Casimir bounds for spins 1 on a centred octahedron

All 7 sites have spin s = 1. H = Σ J Sᵢ·Sⱼ over 18 bonds:
J = 2 on 1–2, 1–3, 1–4, 1–5, 2–3, 2–5, 2–6, 3–4, 3–6, 4–5, 4–6, 5–6
J = 1 on 1–7, 2–7, 3–7, 4–7, 5–7, 6–7
Bound E₀, the lowest of its 2187 energies, by splitting H into solvable pieces.

Bounds are rounded outwards (lower ones down, upper ones up). Gaps come from the printed bounds.

If H is a sum of pieces, E₀ is at least the sum of their lowest eigenvalues. S(A) sums the spins on the sites A, so S(A)² = Σ s(s+1) + 2Σ Sᵢ·Sⱼ. Two such spins of sizes a and b, coupled to c (written a ⊗ b → c), have S(A)·S(B) = [c(c+1) − a(a+1) − b(b+1)]/2. Images are under the 48 symmetries generated by (1 2)(4 6), (3 5) and (2 3)(4 5).

Minimizing each bond, E₀ ≥ −12×2×1×(1 + 1) − 6×1×(1 + 1) = −60. That would need S₇·S(1…6) = −6×2 = −12, below its minimum −7.

A star is a site with some of its neighbours. A linear program shares the couplings among stars:
  S₁·S(2,3,4,5,7) ≥ −1×(5 + 1) = −6 [6 images]
Pairs in several pieces get their full J: 2×1 = 2 on 1–2 (and pairs equivalent by symmetry). So E₀ ≥ −6×6 = −36. No weights do better: ⟨Sᵢ·Sⱼ⟩ = −1.25 on 1–2, 1–3, 1–4, 1–5, 2–3, 2–5, 2–6, 3–4, 3–6, 4–5, 4–6, 5–6; −1 on 1–7, 2–7, 3–7, 4–7, 5–7, 6–7 obeys all such inequalities at this energy. But it makes S(1,2,3,7)² = 8 + 2×(−3×1.25 − 3×1) = −5.5, below its minimum 0.

Adding triangles and tetrahedra:
  0.125 S(1,2,3,7)² ≥ 0 [8 images]
  0.375 S(1,2,3)² ≥ 0 [8 images]
Pairs in several pieces get their full J: 2×0.75 + 2×0.25 = 2 on 1–2; 4×0.25 = 1 on 1–7 (and pairs equivalent by symmetry). Subtract the squares' s(s+1) terms, 13×2 = 26. So E₀ ≥ −26. Bicliques such as S(1,6)·S(2,3,4,5,7) gain nothing.

S(A)², S(B)² and S(A)·S(B) commute, so mixed pieces are solvable too, bonded or not:
  S₇·S(1…6) + S(1…6)² is least at 1 ⊗ 1 → 0: (−2) + 2 = 0
  −2 S₁·S₆ ≥ −2×1×1 = −2; likewise S₂·S₄ and S₃·S₅
Pairs in several pieces get their full J: 2 − 2 = 0 on 1–6 (and pairs equivalent by symmetry). Subtract the squares' s(s+1) terms, 6×2 = 12. So E₀ ≥ −3×2 − 12 = −18.

Any state's mean energy bounds E₀ from above. A collinear state with 2, 3, 4, 5 down frustrates 1–7, 2–3, 2–5, 3–4, 4–5, 6–7 and gives −8×2 − 4×1 + 2×1 + 4×2 = −10. In a coupled state Sᵢ acts as gᵢS(A) (projection theorem), with g = 1 at first. Joining A to B adds the energy K times the product S(A)·S(B), where K = Σ J gᵢgⱼ over the bonds between them:
  Align S(1,6) to 2: g = 1/2.
  Align S(2,4,7) to 3: g = 1/3, inner bonds 2×1×1 = 2.
  Align S(3,5) to 2: g = 1/2.
  S(1,6) with S(3,5), 2 ⊗ 2 → 3: product (12 − 6 − 6)/2 = 0, K = 4×2×(1/2)×(1/2) = 2, energy 0; g scales by 1/2 and 1/2.
  S(1,3,5,6) with S(2,4,7), 3 ⊗ 3 → 0: product (0 − 12 − 12)/2 = −12, K = 8×2×(1/4)×(1/3) + 4×1×(1/4)×(1/3) = 5/3, energy −20.
So E₀ ≤ 2 − 20 = −18, with S = 0.

method | certified E₀ | relative gap to −18.000
18 bonds | ≥ −60.000 | 233%
+ 213 stars | ≥ −36.000 | 100%
+ 28 triangles and tetrahedra | ≥ −26.000 | 44%
+ 156 bicliques | ≥ −26.000 | 44%
4 pieces as above | ≥ −18.000 | 0
SDP, ⟨O†O⟩ ≥ 0 for O linear in the spins (3 moments, <0.1 s) | ≥ −24.501 | 36%
SDP, O quadratic (20 moments, <0.1 s) | ≥ −18.251 | 1.4%
collinear | ≤ −10.000 | 44%
coupled | ≤ −18.000 | 0

The bounds meet: E₀ = −18 exactly, and the coupled state minimizes every piece of the last split at once.